Three bosons on a ring with a barrier

Three bosons (ħ = m = 1) move in the continuum on a ring of circumference 10, with −5 ≤ x ≤ 5, in the potential v(x) = 2χ[−0.5, 0.5], where χ is 1 on its interval and 0 elsewhere. They have the Rydberg-dressed repulsion w(r) = 1/[1 + (r/2)⁶] along the chord r = (10/π)|sin(πΔx/10)|. E is the lowest level without flux. What does a flux Φ of half a quantum do?

Bounds, including those on w and one-particle levels, are rounded outwards (lower ones down, upper ones up). Tabulated gaps come from the printed numbers.

The lowest one-particle levels are:
Φ | orbital | free wavenumber | energy to first order in v | certified at least
0 | 1 | 0 | 0 + 0.200 | 0.046
0 | 2, 3 | ±(1/5)π | 0.197 + 0.200 ± 0.187 | 0.207, 0.413
0 | 4, 5 | ±(2/5)π | 0.790 + 0.200 ± 0.151 | 0.826, 1.126
½ | 1, 2 | ±(1/10)π | 0.049 + 0.200 ± 0.197 | 0.051, 0.184
Dropping w gives E ≥ 3 × 0.046 = 0.138, and w ≥ w(10/π) ≥ 0.057 for each of three pairs raises that to 0.309.

A preliminary trial state gives E ≤ 1.29. Bazley's inequality w ≥ P[P(w + c)⁻¹P]⁻¹P − c holds for any projection P and shift c > 0. If P keeps the orbital products with energy under the cutoff 1.29 + 3c, all others stay at or above 1.29, and a finite matrix gives the bound. Projected singly, the pairs in the orbitals (1,1,1), even or odd under exchange, would trade means for harmonic means:
pair | number | ⟨w⟩ | 1/⟨1/(w + 0.2)⟩ − 0.2
(1,1) even | 3 | 0.595 | 0.367
First order is about 0.138 + 3 × 0.595 ≈ 1.923. The cutoff 1.89 keeps 23 states and gives 1.263. The best trial state's main configurations in the first eight orbitals have these uncertified weights.
orbitals | energy | in that matrix's lowest state | in the best trial state
(1,1,1) | 3 × 0.046 = 0.138 | 0.4474 | 0.4622
(1,1,3) | 2 × 0.046 + 0.413 = 0.505 | 0.2460 | 0.2449
(1,2,2) | 0.046 + 2 × 0.207 = 0.460 | 0.2136 | 0.2161
(3,3,3) | 3 × 0.413 = 1.239 | 0.0250 | 0.0211
(2,3,4) | 0.207 + 0.413 + 0.826 = 1.446 | 0.0217 | 0.0162
(1,2,4) | 0.046 + 0.207 + 0.826 = 1.079 | 0.0167 | 0.0131
(2,2,5) | 2 × 0.207 + 1.126 = 1.540 | 0.0113 | 0.0097
all others | – | 0.0183 | 0.0167

Rayleigh–Ritz gives upper bounds, and gaps are relative to w's effect, 1.15.
c | cutoff | states | lower | upper | gap | time
0.2 | 1.89 | 23 | 1.263 | 1.294 | 2.7% | 30 ms
0.7 | 3.39 | 56 | 1.2806 | 1.2890 | 0.73% | 30 ms
2 | 7.29 | 176 | 1.28612 | 1.28630 | 0.016% | 50 ms
5 | 16.29 | 584 | 1.286229 | 1.286263 | 0.0030% | 0.18 s
10 | 31.29 | 1545 | 1.286233 | 1.286261 | 0.0024% | 1.8 s
So 1.286233 ≤ E ≤ 1.286261. Even without w, the enclosures of the orbital energies would leave a gap of 8.2×10⁻⁶. The trial state has ⟨Σw⟩ ≈ 0.897 and largest natural occupations 2.254, 0.510, 0.210, 0.014.

The same method encloses the other state.
state | bound without w | main orbitals and weight | lower | upper | minus E
lowest level at Φ = ½ | 0.153 | (1,1,1), 38% | 1.321948 | 1.321968 | [0.035687, 0.035735]
The flux raises the ground state by between 0.035687 and 0.035735.

Other repulsions give:
w | ground state at Φ = 0 | at Φ = ½ | shift
0.1/[1 + (r/2)⁶] | [0.30449, 0.30451] | [0.32755, 0.32757] | [0.02304, 0.02308]
0.25/[1 + (r/2)⁶] | [0.51241, 0.51243] | [0.54259, 0.54261] | [0.03016, 0.03020]
0.5/[1 + (r/2)⁶] | [0.80033, 0.80037] | [0.83527, 0.83529] | [0.03490, 0.03496]
1.5/[1 + (r/2)⁶] | [1.70728, 1.70733] | [1.74015, 1.74020] | [0.03282, 0.03292]